Exactly solvable pieces for the mixed-spin (3/2, 1/2) Heisenberg model on a 1/3-depleted triangular lattice, J = (1/2, 1, 1, 1/2)

Spins 3/2 (A sites) and 1/2 (B sites) sit on an infinite triangular lattice with 1/3 of its sites removed. Its 2D cell has eight sites (A1 to A4, B1 to B4), and B3(0,1) is B3 shifted by (0,1) cells. Each cell's 14 bonds form four symmetry classes:
class 1, J₁ = 1/2: A1–B2, A2–B4, A3–B1, A4–B3 (making dimers)
class 2, J₂ = 1: A1–A3, A2–A4 (making dimers)
class 3, J₃ = 1: A1–B1, A2–B3, A3–B2, A4–B4 (making dimers)
class 4, J₄ = 1/2: A1–B3(0,1), A2–B1, A3–B4(1,0), A4–B2(−1,−1) (making dimers)
H = Σ J Sᵢ·Sⱼ counts each bond once, with ħ = 1. Bound the ground-state energy per site, e.

Decimal bounds are rounded outwards (lower ones down, upper ones up). Gaps and percentages come from the printed numbers.

Let cₖ be the mean of ⟨S·S⟩ over class k. The classes have 1/2, 1/4, 1/2 and 1/2 bonds per site, so e = (1/4)c₁ + (1/4)c₂ + (1/2)c₃ + (1/4)c₄. An operator inequality on a small piece, averaged over its symmetry copies, constrains c₁, c₂, c₃ and c₄ in any state. Minimizing e under such constraints gives a lower bound. A piece's sites are numbered as listed, and a sum of spins shares its letter with its quantum number.

Single bonds allow −5/4 ≤ c₁, c₃, c₄ ≤ 3/4 for spins 1/2 and 3/2 and −15/4 ≤ c₂ ≤ 9/4 for spins 3/2 and 3/2, so e ≥ −35/16, with the optimum c = (−5/4, −15/4, −5/4, −5/4).

Stars.
(a) On the two-arm star {B1, A1, A2}, K = S₂+S₃ and T = S₁+K give S₁·K = (1/2)T(T+1) − (1/2)K(K+1) − 3/8, with minimum −2 at (K, T) = (3, 5/2) (next −3/2 at (2, 3/2), then −1 at (1, 1/2)). Its bonds 1–2 (class 3) and 1–3 (class 4) give c₃ + c₄ ≥ −2, which the last optimum's −5/2 violates.
(b) On the three-arm star {A1, B1, B2, A3}, K = S₂+S₃+S₄ and T = S₁+K give S₁·K = (1/2)T(T+1) − (1/2)K(K+1) − 15/8, with minimum −21/4 at (K, T) = (5/2, 1) (next −15/4 at (3/2, 0), then −13/4 at (5/2, 2)). Its bonds 1–3 (class 1), 1–4 (class 2) and 1–2 (class 3) give c₁ + c₂ + c₃ ≥ −21/4, which the last optimum's −25/4 violates.
By (a) and (b), e = (1/4)(c₃ + c₄) + (1/4)(c₁ + c₂ + c₃) ≥ −1/2 − 21/16 = −29/16, now at c = (−3/4, −13/4, −5/4, −3/4).

Simplices.
(c) On the triangle {B1, A1, A3}, T = S₁+S₂+S₃ gives S₁·S₂ + S₁·S₃ + S₂·S₃ = (1/2)T(T+1) − 33/8, with minimum −15/4 at T = 1/2 (next −9/4 at 3/2, then 1/4 at 5/2). Its bonds 1–3 (class 1), 2–3 (class 2) and 1–2 (class 3) give c₁ + c₂ + c₃ ≥ −15/4, which the last optimum's −21/4 violates.
By (a) and (c), e = (1/4)(c₃ + c₄) + (1/4)(c₁ + c₂ + c₃) ≥ −1/2 − 15/16 = −23/16, now at c = (−3/4, −9/4, −3/4, −5/4).

Complete multipartite pieces.
(d) On the square {B1, B2, A1, A3} (opposite corners first), K = S₁+S₂, L = S₃+S₄ and T = K+L give K·L = (1/2)T(T+1) − (1/2)L(L+1) − (1/2)K(K+1), with minimum −4 at (K, L, T) = (1, 3, 2) (next −3 at (1, 2, 1)). Its bonds 1–4, 2–3 (class 1) and 1–3, 2–4 (class 3) give 2c₁ + 2c₃ ≥ −4, which the last optimum's −3 satisfies.
They gain nothing, as c = (−3/4, −9/4, −3/4, −5/4) still satisfies the one inequality kept for these pieces.

Pieces with weighted inner bonds gain nothing, as c = (1/4, −11/4, −5/4, −3/4) has the same energy and satisfies the earlier ones and all 34 inequalities kept for these pieces, which aren't listed here.

Trial states give upper bounds.
Put A3, A4, B1 and B3 down and A1, A2, B2 and B4 up in every cell. Then 0 of 4, 2 of 2, 4 of 4 and 4 of 4 bonds are antiparallel, so c = (3/4, −9/4, −3/4, −3/4) and e ≤ −15/16 = −0.9375.
On each antiparallel bond, with i up and j down, now apply exp(−2iθ SˣᵢSʸⱼ), and write s = sin θ, u = cos θ. These gates commute, and a partner of spin S shortens a site's mean spin by u^(2S). Summing 2S over a site's partners gives m = 5 (A1, A2, A3, A4) and 6 (B1, B2, B3, B4). With g = uᵐ⁻¹, a gated bond's ⟨S·S⟩ is multiplied by gᵢgⱼ + s(gᵢ + gⱼ), and any other's by u^(2S) for each partner that its ends don't share:
  c₁ = (3/4)u⁵
  c₂ = −(9/4)u⁸ − (9/2)su⁴
  c₃ = −(3/4)u⁹ − (3/4)su⁴ − (3/4)su⁵
  c₄ = −(3/4)u⁹ − (3/4)su⁴ − (3/4)su⁵
At s = 0.22, c ≈ (0.6625, −2.7415, −0.8951, −0.8951) and e ≤ −1.1910.
Or isolate the triangles {A1, B1, A3} and {A2, B3, A4}, repeated in every cell, and leave the other two spins unpolarized. Rotation-averaged ground states make all other bonds vanish. On {A1, B1, A3}, K = S₂+S₃ and T = S₁+K give S₁·K + (1/2)S₂·S₃ = (1/2)T(T+1) − (1/4)K(K+1) − 3, with minimum −33/8 at (K, T) = (2, 1/2). So e ≤ (−2 × 33/8)/8 = −33/32 = −1.03125.

Each row keeps the pieces above it, except in the last column. Gaps run from the exact fractions above to the −1.1910 of the gated state, relative to its magnitude.
pieces added | inequalities kept for these pieces (the strongest for each left side) | e ≥ | gap | e ≥ from these and single bonds
single bonds | 8 | −2.1875 | 84% | −2.1875
stars | 11 | −1.8125 | 52% | −1.8125
simplices | 1 | −1.4375 | 21% | −1.5625
complete multipartite pieces | 1 | −1.4375 | 21% | −2.0625
pieces with weighted inner bonds | 34 | −1.4375 | 21% | −1.4375
The last column also rests on:
  4c₁ + 4c₂ + 7c₃ + 4c₄ ≥ −87/4, from weights 4 (1–2, 1–3, 1–4, 1–5) and 3 (4–5) on the 5-site piece {A1, B1, B3(0,1), B2, A3}
  for simplices, e = (1/4)c₃ + (1/4)c₄ + (1/4)(c₁ + c₂ + c₃) ≥ −5/16 − 5/16 − 15/16 = −25/16
  for complete multipartite pieces, e = (1/4)c₂ + (1/4)c₃ + (1/4)c₄ + (1/8)(2c₁ + 2c₃) ≥ −15/16 − 5/16 − 5/16 − 1/2 = −33/16
  for pieces with weighted inner bonds, e = (1/16)c₃ + (1/16)(4c₁ + 4c₂ + 7c₃ + 4c₄) ≥ −5/64 − 87/64 = −23/16
Of the inequalities kept in all rows together, 42 aren't printed above, as no bound in the table needs them.

So −1.4375 ≤ e ≤ −1.1910. The gated state leaves slack 0.2098 in (a) and 0.7759 in (c). Multiplied by 1/4 and 1/4, that is 21% and 79% of the gap of 0.2465. With e ≤ −1.1910, single bonds and the lettered inequalities force c₂ ≤ −0.764; c₃ ≤ 0.236; c₄ ≤ 0.236.

Varying J₁ alone also uses:
  4c₁ + c₂ + 4c₃ ≥ −27/4, from weights 4 (1–2, 1–3) and 1 (2–3) on the triangle {B1, A1, A3}
  2c₁ + c₂ + 2c₃ + 2c₄ ≥ −25/4, from weights 2 (1–2, 1–3, 1–4) and 1 (3–4) on the tailed triangle {B1, A2, A1, A3}
The bound is then a broken line:
J₁ | optimal c | e ≥
0 to 1/2 | (3/4, −13/4, −5/4, −3/4) | −13/8 + (3/8)J₁
1/2 to 1 | (1/4, −11/4, −5/4, −3/4) | −3/2 + (1/8)J₁
1 to 2 | (−5/4, −11/4, 1/4, −3/4) | −3/4 − (5/8)J₁